Moment hierarchy for a Kitaev-type model in a field on a bond-depleted diamond lattice, K = (−1, −1, −1), h = 0.4

Spins 1/2 with Pauli matrices σ = (X, Y, Z) sit on an infinite diamond lattice with 1/4 of its bonds removed. Its 3D cell has eight sites (A1 to A8), and A5(0,0,−1) is A5 shifted by (0,0,−1) cells. Each cell's twelve bonds form three symmetry classes:
class 1, K₁ = −1: x-bonds A1–A8, A6–A7; y-bonds A2–A3, A4–A5 (making dimers)
class 2, K₂ = −1: x-bonds A2–A4, A3–A5(0,0,−1); y-bonds A1–A6, A7–A8(0,0,1) (making dimers)
class 3, K₃ = −1: z-bonds A1–A2, A3–A8(0,−1,0), A4–A6(−1,−1,0), A5–A7(−1,0,0) (making dimers)
H = Σ K σᵞᵢσᵞⱼ − h Σ (Xᵢ + Yᵢ + Zᵢ) counts each bond once, with h = 0.4. Here γ is the bond's own axis. Bound the ground-state energy per site, e.

Bounds and proved ranges are rounded outwards (lower ends down, upper ends up), and the levels in the term-by-term sum down; a tiny safety margin can shift even round values. Gaps and percentages come from the printed numbers.

Let k₁, k₂, k₃ be the means of ⟨σᵞσᵞ⟩ over each class and m that of ⟨X + Y + Z⟩ over the sites. Then e = −0.5 k₁ − 0.5 k₂ − 0.5 k₃ − 0.4 m. A symmetry that permutes the bonds' axes permutes X, Y and Z with them, by a rotation that includes time reversal if the permutation is odd. One bond is diagonal in Bell states, with levels 1, 1, −1, −1. X + Y + Z is ±√3. Term by term, e ≥ −(3/2) × 1 − 0.6929 = −2.1929.

Any state bounds e from above. These repeat a unit along the given cell vectors, perhaps with commuting or disjoint gates on top, so that interval arithmetic can evaluate them on the infinite lattice.
optimized unit | repeated by | e ≤
eight unentangled spins | (1,0,0) (0,1,0) (0,0,1) | −1.1928
eight spins with 12 commuting gates exp(−iθSᶻSᶻ), one a bond, in local axes | (1,0,0) (0,1,0) (0,0,1) | −1.3020
one 16-site cluster | (1,1,0) (1,0,−1) (1,−1,0) | −1.2834
one 16-site cluster joined by four 4-site gates | (1,1,0) (1,0,−1) (1,−1,0) | −1.3130

The matrix ⟨P†Q⟩ over any list of operators is positive semidefinite in every state. A ground state averaged over symmetries keeps its energy, so entries can be equated under translations and 8 point operations. Optimizing over the remaining entries, or moments, is a semidefinite program, whose dual certificate is verified in interval arithmetic. The list is centred on A1, with 1 included, and reach is the sum of an operator's sites' distances from the centre, in bonds. For example, with A1, A8, A6, A2 as sites 0 to 3, the matrix's real part includes
P \ Q | X₀ | X₁ | iY₀ | iY₀Z₃ | iZ₀Y₂
X₀ | 1 | k₁ | −⟨Z₀⟩ | −k₃ | k₂
X₁ | k₁ | 1 | 0 | 0 | 0
iY₀ | −⟨Z₀⟩ | 0 | 1 | ⟨Z₀⟩ | 0
iY₀Z₃ | −k₃ | 0 | ⟨Z₀⟩ | 1 | 0
iZ₀Y₂ | k₂ | 0 | 0 | 0 | 1

rung | operators added (how many) | moments | e ≥ | relative gap to −1.3130 | uncertified k₁, k₂, k₃, m | seconds
1 | X, Y, Z to reach 1 (12); H's own bond strings to reach 1 (3) | 69 | −1.3431 | 2.3% | 0.49, 0.49, 0.49, 1.51 | <0.1
2 | X, Y, Z to reach 2 (30); H's own bond strings to reach 5 (21) | 589 | −1.3337 | 1.6% | 0.49, 0.49, 0.49, 1.51 | 0.2
3 | other Pauli strings on bonds to reach 1 (24) | 1225 | −1.3241 | 0.85% | 0.47, 0.47, 0.47, 1.54 | 0.7
4 | X, Y, Z to reach 3 (66); H's own bond strings to reach 7 (45) | 3303 | −1.3227 | 0.74% | 0.47, 0.47, 0.47, 1.54 | 7

Starting from rung 3's −1.3241, each group of operators is either dropped or extended by one shell, and the extensions' gains were used to choose rung 4:
operators | e ≥ if dropped | next reach (how many) | moments | e ≥ if extended
X, Y, Z | −1.3451 | 3 (66) | 2446 | −1.3229
H's own bond strings | −1.3279 | 7 (45) | 1974 | −1.3238
other Pauli strings on bonds | −1.3337 | not run | – | –
Dropping X, Y, Z costs most, 0.021 or 189% of that rung's gap. Of the extensions that were run, that of X, Y, Z gains most, 0.0012 or 11% of that rung's gap.

Rung 4 raises the −2.1929 found by hand to −1.3227, with a separate certificate that isn't printed. So −1.3227 ≤ e ≤ −1.3130, which is 0.1202 to 0.1299 below the unentangled state's −1.1928. Diagonalizing 16 sites with periods (2,0,0) (0,1,0) (0,0,1) gives an uncertified −1.3161. Minimizing and maximizing a mean under rung 3 and e ≤ −1.3130 bounds it too.
symmetry-averaged mean | rung 4, uncertified | best trial state | proved range
k₁ | 0.471 | 0.453 | 0.345 to 0.597
k₂ | 0.471 | 0.453 | 0.345 to 0.597
k₃ | 0.471 | 0.452 | not run
m | 1.541 | 1.584 | 1.401 to 1.636

At other values of h, rung 3 and a state with commuting gates, its repeating unit and angles chosen afresh for each row, give these bounds, beside the rung's uncertified means:
h | e ≥ | e ≤ | relative gap | k₁ | k₂ | k₃ | m
0 | −0.8661 | −0.7204 | 20% | 0.58 | 0.58 | 0.58 | 0.00
0.2 | −1.0351 | −0.9751 | 6.2% | 0.52 | 0.52 | 0.52 | 1.31
0.6 | −1.6408 | −1.6282 | 0.77% | 0.45 | 0.45 | 0.45 | 1.62
0.8 | −1.9689 | −1.9606 | 0.42% | 0.43 | 0.43 | 0.43 | 1.66
1.2 | −2.6399 | −2.6353 | 0.17% | 0.41 | 0.41 | 0.41 | 1.69